Effective mass along ∇x from the ground state's density, in a tetragonal lattice with space group P4₂/nnm

In the infinite continuum, H = −∇² + (∇²√ρ)/√ρ has ground state √ρ, where

ρ = 1 − 0.2 C₁ − 0.2 C₂ − 0.8 C₃
C₁ = sin x sin y
C₂ = sin x sin z − sin y sin z
C₃ = cos x cos y cos z

The coordinates are the phases of the reciprocal basis vectors, in which ∇² = ∂x² + ∂y² + 1.5∂z². For small k along ∇x the lowest band is φ|k|². Bound φ = m/m*, which is also a mean-field condensate's superfluid fraction at this density.

Bounds are rounded outwards (lower ones down, upper ones up). Percentages come from the printed numbers.

For periodic u, the state √ρ exp(iκ(x + u)) has energy κ²J, where J = ⟨ρ|∇(x + u)|²⟩ is a mean over the cell. The best u is exact to order κ², so φ = min J. Subdividing the cell proves 0.19 ≤ ρ ≤ 1.81, so φ ≥ 0.19. By Cauchy–Schwarz, any conserved current also gives a lower bound. A uniform one gives φ ≥ 1/⟨1/ρ⟩ ≥ 0.87, and straight streamlines (Leggett) the mean of each line's harmonic mean, φ ≥ 0.88. At fixed x, ρ averages to 1, so no u(x) improves on φ ≤ 1.

Any u has a residual r = ∇·ρ∇(x + u), and correcting it would lower J by exactly ⟨r (−∇·ρ∇)⁻¹ r⟩. Replacing ρ there by its extremes puts the minimum between J − R/0.19 and J − R/1.81, where R = ⟨r (−∇²)⁻¹ r⟩. These 15 waves are needed, with −∇²f = tf:

wave | t | mean square
f₁ = cos x sin y | 2 | 1/4
f₂ = cos x sin z | 2.5 | 1/4
f₃ = sin x cos y cos z | 3.5 | 1/8
f₄ = sin 2x | 4 | 1/2
f₅ = sin 2y cos z | 5.5 | 1/4
f₆ = sin 2x sin y sin z | 6.5 | 1/8
f₇ = cos x cos 2y sin z | 6.5 | 1/8
f₈ = cos y sin 2z | 7 | 1/4
f₉ = sin 2x cos 2y | 8 | 1/4
f₁₀ = cos x sin y cos 2z | 8 | 1/8
f₁₁ = cos 2x sin 2y cos z | 9.5 | 1/8
f₁₂ = sin 2x cos 2z | 10 | 1/4
f₁₃ = cos 2x cos y sin 2z | 11 | 1/8
f₁₄ = sin x sin 2y sin 2z | 11 | 1/8
f₁₅ = sin 2x cos 2y cos 2z | 14 | 1/8

∇x·∇C₁ = f₁, ∇x·∇C₂ = f₂ and ∇x·∇C₃ = −f₃. So u = 0 has r = −0.2 f₁ − 0.2 f₂ + 0.8 f₃ and R = 0.2²×(1/4)/2 + 0.2²×(1/4)/2.5 + 0.8²×(1/8)/3.5 ≈ 0.03186, giving 0.832 ≤ φ ≤ 0.983, which gains nothing from below. Next vary u in f₁, f₂ and f₃.

−∇·(C₁∇f₁) = (1/2) f₄ − f₉
−∇·(C₂∇f₁) = −(1/2) f₂ + (3/2) f₆ + (3/2) f₇
−∇·(C₃∇f₁) = (1/2) f₅ + f₁₁
−∇·(C₁∇f₂) = (7/4) f₆
−∇·(C₂∇f₂) = −(1/2) f₁ + (1/2) f₄ + 2 f₁₀ − (5/4) f₁₂
−∇·(C₃∇f₂) = (3/4) f₈ + (5/4) f₁₃
−∇·(C₁∇f₃) = (7/8) f₅ − (11/8) f₁₁
−∇·(C₂∇f₃) = f₈ − (3/2) f₁₃ − (3/2) f₁₄
−∇·(C₃∇f₃) = (1/4) f₄ + (1/2) f₉ + (5/8) f₁₂ + (7/8) f₁₅

With coefficients c₁, c₂ and c₃, J = 1 + 0.1 c₁ + 0.1 c₂ − 0.2 c₃ + 0.5 c₁² + 0.05 c₁c₂ + 0.625 c₂² + 0.4375 c₃². Near its minimum, u = −0.1 f₁ − 0.08 f₂ + 0.23 f₃ has J ≈ 0.96854 and
r = 0.008 f₁ + 0.01 f₂ − 0.005 f₃ + 0.028 f₄ + 0.00025 f₅ − 0.058 f₆ − 0.03 f₇ − 0.002 f₈ + 0.112 f₉ − 0.032 f₁₀ − 0.14325 f₁₁ + 0.135 f₁₂ − 0.149 f₁₃ − 0.069 f₁₄ + 0.161 f₁₅.
Then R ≈ 0.00187 (its largest parts being 24% from f₁₂, 21% from f₉ and 14% from f₁₁), so 0.9586 ≤ φ ≤ 0.9676. The best u has the symmetry of ∇x·∇ρ, and all such waves up to a cutoff give:

symmetrized waves in u | J ≤ | φ ≥ | φ ≤ | width/(1 − φ) | time
3 with t ≤ 3.5 | 0.9686 | 0.9590 | 0.9676 | 26% | 5 ms
7 with t ≤ 6.5 | 0.9684 | 0.9597 | 0.9675 | 23% | 1 ms
17 with t ≤ 11 | 0.9670 | 0.9647 | 0.9668 | 6.2% | 0.9 ms
38 with t ≤ 19.5 | 0.96652 | 0.96607 | 0.96647 | 1.2% | 1 ms
87 with t ≤ 34 | 0.966415 | 0.966361 | 0.966410 | 0.15% | 6 ms
193 with t ≤ 58.5 | 0.9664014 | 0.9663959 | 0.9664009 | 0.015% | 9 ms
427 with t ≤ 100 | 0.96639987 | 0.96639955 | 0.96639984 | 0.00086% | 29 ms

So 1.03476838 ≤ m*/m ≤ 1.03476870. Second order in ρ − 1 gives 1 − 0.03186, which is provably too high, by about 5.2% of 1 − φ. Along ∇z, φ lies in [0.9509, 0.9510], so that direction is heavier.

Changing the modulation gives:

ρ | second order | certified φ
1 − 0.1 C₁ − 0.1 C₂ − 0.4 C₃ | 0.9920 | [0.9919, 0.9920]
1 + 0.1 C₁ + 0.1 C₂ + 0.4 C₃ | 0.9920 | [0.9918, 0.9919]
1 − 0.2 C₂ − 0.8 C₃ | 0.9731 | [0.9713, 0.9714]
1 − 0.2 C₁ − 0.8 C₃ | 0.9721 | [0.9704, 0.9705]
1 − 0.2 C₁ − 0.2 C₂ | 0.9910 | [0.9912, 0.9913]